Building a superpotential for a linear potential with a Yukawa centre in two dimensions, one function at a time

In the continuum in two dimensions, H = −∇² + V(r) (ħ = 1, mass ½), with V(r) = r − e^(−2r)/r. Bound the lowest level E with m = 0 and with |m| = 2 by factorizing H. Errors are relative to the kinetic energy.

Bounds are rounded outwards (lower ones down, upper ones up). Errors come from the printed numbers, unless stated otherwise.

For m = 0 and any φ(r), let A = d/dr − 1/(2r) + φ. On reduced radial functions H = A†A + L, where L = V + φ′ + φ/r − φ², so E ≥ inf L (Barta), as A†A ≥ 0. If the solution of Au = 0 has a finite norm and energy, it gives the upper bound ⟨L⟩. Maximizing inf L is a convex problem. Of 32 candidate terms, each step adds the one that does best and can be rounded and proved in interval arithmetic, with near ties going to the shorter formula. A few of the others, picked by rank, are compared with it, using unrounded and uncertified optima. The tables give each step's bounds, L at a few radii, and the time to round and prove the lower bound. Errors are measured from the middle of the node count's interval.

1. Alone, √(2 + r) leaves an error of 14%. Using a constant instead would make it 1.1 times as large, and using 1/(2 + r) instead would make it 3.5 times as large. With φ = 0.71√(2 + r), L = −1.0082 + 0.4959r + 0.71√(2 + r)/r + 0.355/√(2 + r) − e^(−2r)/r ≥ 0.76, tightest at r ≈ 1.3. Here u = √r exp(−71(2 + r)^(3/2)/150).
2. Adding r e^(−r) removes 81% of the error. That gain would be 99% as large with r e^(−r²), 71% with √r and under 1% with 1/r. With φ = 0.708√(2 + r) − 0.26r e^(−r), L = −1.002528 + 0.498736r + 0.708√(2 + r)/r + 0.354/√(2 + r) + 0.36816r√(2 + r)e^(−r) − 0.52e^(−r) + 0.26r e^(−r) − e^(−2r)/r − 0.0676r²e^(−2r) ≥ 0.905, tightest at r ≈ 0.63. Here u = √r exp(−0.472(2 + r)^(3/2) − 0.26e^(−r) − 0.26r e^(−r)).
3. Adding a constant removes 96% of the error. That gain would be 99% as large with √(1 + r), 80% with r/(4 + r²) and under 1% with 1/r. With φ = 0.88√(2 + r) − 0.338r e^(−r) − 0.2445, L = −0.2445/r − 1.60858025 + 0.2256r + 0.88√(2 + r)/r + 0.43032√(2 + r) + 0.44/√(2 + r) + 0.59488r√(2 + r)e^(−r) − 0.676e^(−r) + 0.172718r e^(−r) − e^(−2r)/r − 0.114244r²e^(−2r) ≥ 0.9379, tightest at r ≈ 0.45 and 1.6.
4. Adding r e^(−r²) removes 61% of the error. That gain would be 97% as large with √(0.5 + r). With φ = 0.886√(2 + r) − 0.349r e^(−r) − 0.25299 + 0.00576r e^(−r²), φ′ = 0.443/√(2 + r) + 0.349(r − 1)e^(−r) + 0.00576(1 − 2r²)e^(−r²) and L ≥ 0.93879, tightest at r ≈ 0.33 and 1.3.
5. Adding √(1 + r) removes 54% of the error. That gain would be 98% as large with 1/(2 + r). With φ = 1.4√(2 + r) − 0.323r e^(−r) − 0.5627 + 0.00616r e^(−r²) − 0.417198√(1 + r), φ′ = 0.7/√(2 + r) + 0.323(r − 1)e^(−r) + 0.00616(1 − 2r²)e^(−r²) − 0.208599/√(1 + r) and L ≥ 0.9391, tightest at r ≈ 0.66 and 1.8.

A validated node count gives 0.93935927 < E < 0.93935928, with a kinetic energy near 1.29.
step | lower | error | upper | error | L(0.05) | L(0.31) | L(0.73) | L(1.4) | L(3) | time
1 | 0.76 | 14% | 0.9439 | 0.35% | 1.50 | 1.12 | 0.86 | 0.77 | 1.17 | 10 ms
2 | 0.905 | 2.7% | 0.9407 | 0.10% | 0.990 | 0.922 | 0.907 | 0.965 | 1.313 | 40 ms
3 | 0.9379 | 0.11% | 0.9393668 | 0.00058% | 0.9442 | 0.9385 | 0.9388 | 0.9383 | 0.9891 | 60 ms
4 | 0.93879 | 0.044% | 0.9393651 | 0.00045% | 0.93962 | 0.93880 | 0.93890 | 0.93881 | 0.9816 | 0.1 s
5 | 0.9391 | 0.020% | 0.9393610 | 0.00013% | 0.93911 | 0.93911 | 0.93911 | 0.93937 | 0.9620 | 0.2 s

Refitting without one term multiplies the final unrounded error by 5.3 (√(2 + r)), 78 (r e^(−r)), 3.7 (a constant), 4.6 (r e^(−r²)) and 2.2 (√(1 + r)).

For |m| = 2, L = V + φ′ + 5φ/r − φ².

1. Alone, √(0.5 + r) leaves an error of 11%. Using a constant instead would make it 2.4 times as large, and using 1/(10 + r) instead would make it 3.0 times as large. With φ = 0.65√(0.5 + r), L = −0.21125 + 0.5775r + 3.25√(0.5 + r)/r + 0.325/√(0.5 + r) − e^(−2r)/r ≥ 3.66, tightest at r ≈ 2.4. Here u = r^(5/2) exp(−13(0.5 + r)^(3/2)/30).
2. Adding r/√(100 + r²) removes 90% of the error. That gain would be 95% as large with r/(100 + r²). With φ = 0.3√(0.5 + r) + 2.45r/√(100 + r²), L = −0.045 + 0.91r + 1.5√(0.5 + r)/r + 0.15/√(0.5 + r) − 1.47r√(0.5 + r)/√(100 + r²) + 14.7/√(100 + r²) − 6.0025r²/(100 + r²) − 2.45r²/(100 + r²)^(3/2) − e^(−2r)/r ≥ 3.791, tightest at r ≈ 2.1. Here u = r^(5/2) exp(−0.2(0.5 + r)^(3/2) − 2.45√(100 + r²)).
3. Adding r e^(−2r) removes 63% of the error. That gain would be 92% as large with r/(0.25 + r²). With φ = 0.307√(0.5 + r) + 2.412r/√(100 + r²) − 0.259r e^(−2r), φ′ = 0.1535/√(0.5 + r) + 241.2/(100 + r²)^(3/2) + 0.259(2r − 1)e^(−2r) and L ≥ 3.7999, tightest at r ≈ 2.3.

A validated node count gives 3.80501854 < E < 3.80501855, with a kinetic energy near 1.29.
step | lower | error | upper | error | L(0.8) | L(1.7) | L(2.5) | L(3.4) | L(5) | time
1 | 3.66 | 11% | 3.818 | 1.0% | 4.92 | 3.81 | 3.67 | 3.80 | 4.34 | 10 ms
2 | 3.791 | 1.1% | 3.80515 | 0.010% | 3.992 | 3.801 | 3.795 | 3.807 | 3.801 | 40 ms
3 | 3.7999 | 0.40% | 3.8050264 | 0.00061% | 3.8304 | 3.8069 | 3.8005 | 3.8066 | 3.8018 | 90 ms

At step 2 the dual optimum (uncertified), the lowest-energy distribution that these terms can't rule out, puts probabilities 0.904 and 0.096 at r ≈ 2.16 and 5.80. Its ⟨r⟩ ≈ 2.51 and ⟨V⟩ ≈ 2.50 compare with the true 2.53 and 2.52.

These factorizations alone put the excitation energy between 2.8605 and 2.8660.